Stark shift of propargyl alcohol at 20 kV/cm

Treat propargyl alcohol (SMILES C#CCO), with the dihedral C–C–O–H near 55°, as a rigid rotor with principal axes a, b and c, ignoring nuclear spin and any torsion or inversion (whose tunnelling can average away a component of a real dipole). Its calculated dipole (B3LYP/def2-SVPD) is 0.92 D along the a axis, 0.2 D along the b axis and 1.11 D along the c axis. With no angular momentum about the field, a state is a function of the field's direction n = (x, y, z) in the frame (a, b, c). In GHz, with its rounded rotational constants, a coupling of 0.5034 per D·kV/cm and L = −i n×∇ on the unit sphere,

H = 33.1 L_x² + 4.63 L_y² + 4.2 L_z² − 9.3x − 2y − 11.2z.

Bound its lowest eigenvalue E, and how well 20 kV/cm orients the dipole. All claims are about this model, not about experiment.

Bounds, including derived ones and any figure marked "at least", are rounded outwards (lower ones down, upper ones up), and the field term's minimum is rounded down. Gaps and percentages come from the printed bounds.

The field term alone gives E ≥ −14.6946. To use the kinetic energy, take Barta's bound E ≥ min Hψ/ψ with ψ = exp(k·n). The linear part of this local energy is (8.83k_x − 9.3)x + (37.3k_y − 2)y + (37.73k_z − 11.2)z, and the rest is −33.1(n×k)_x² − 4.63(n×k)_y² − 4.2(n×k)_z². Cancelling the linear part, with k ≈ (1.05, 0.0536, 0.297), proves E ≥ −7.69. The better choice k = (0.64, 0.0446, 0.25) has

Hψ/ψ ≈ −3.649x − 0.336y − 1.768z − 0.298x² + 0.24xy + 1.482xz − 3.789y² + 0.738yz − 1.962z².

Add 3.87(x² + y² + z² − 1), which is zero, and complete the squares:

3.572(x + 0.03356y + 0.2074z − 0.5107)² + 0.07691(y + 4.476z − 1.391)² + 0.2136(z − 0.1245)² − 4.954.

Done in exact fractions, this gives E ≥ −4.96.

From above, k = (0.82, 0.05, 0.28) has |⟨n⟩| = coth 2|k| − 1/(2|k|) = 0.488035, with |k| = 0.867929, and energy (0.488035/0.867929)(4.415·0.82² + 18.65·0.05² + 18.865·0.28² − 9.3·0.82 − 2·0.05 − 11.2·0.28). Hence E ≤ −3.580.

For a convergent ladder, keep the spherical harmonics up to J, and within the rest replace the field term by its minimum, about −14.6946. That lowers H and leaves only shell J + 1 coupled; higher shells lie above 4.2(J + 2)(J + 3) − 14.6946. At J = 0 the coupled levels solve E = −9.3²/[3(−5.86 − E)] − 2²/[3(22.61 − E)] − 11.2²/[3(23.04 − E)], and the bound is the least of all these.

J | lower | Ritz (upper) | gap/|E| | time
0 | −9.5 | 0 | 263% | 4 ms
1 | −3.75 | −3.40 | 9.7% | 4 ms
2 | −3.6152 | −3.6117 | 0.097% | 6 ms
3 | −3.614608 | −3.614594 | 0.00039% | 6 ms
4 | −3.6146064 | −3.6146063 | 2.8×10⁻⁶% | 8 ms

So the exponentials miss E by 37% from below and 0.96% from above, and the ladder passes them at J = 1 and J = 2. Second-order perturbation theory, −(9.3²/8.83 + 2²/37.3 + 11.2²/37.73)/3 = −4.409, is too low by at least 0.79. Harmonic libration about the field, with quanta 11.65 and 25.15, gives half their sum less 14.6946, or 3.705, too high by at least 7.3. Taken alone, the dipole along a gives [−2.6899, −2.6898], the dipole along b gives [−0.035728, −0.035727] and the dipole along c gives [−1.0906, −1.0905]; their sum is too low by at least 0.20.

E is concave in the field, and its slope against the relative field is −√(9.3² + 2² + 11.2²)⟨cos⟩, for the angle between dipole and field. At 19.8 and 20.2 kV/cm it is at least −3.55289 and −3.67666, against at most −3.6146 midway. So (−3.55289 + 3.6146)/0.01 ≤ √(9.3² + 2² + 11.2²)⟨cos⟩ ≤ (−3.6146 + 3.67666)/0.01, and for propargyl alcohol ⟨cos⟩ lies in [0.4199, 0.4224]. The last Ritz state has ⟨n⟩ = (0.468, 0.029, 0.159), uncertified, for a dipole along (0.633, 0.136, 0.762). The next eigenvalue of this H, 8.83 above E without a field, lies in [9.382735, 9.382737] by the last row's matrices, which is 12.9973 to 12.9974 above it.

Gaps and ratios use the printed bounds unless stated. Intermediate decimals and uncertified values are each rounded from full precision, but the libration estimate uses the printed ones. The comparisons with E use the table's best bounds, which are tighter than the worked exponentials'.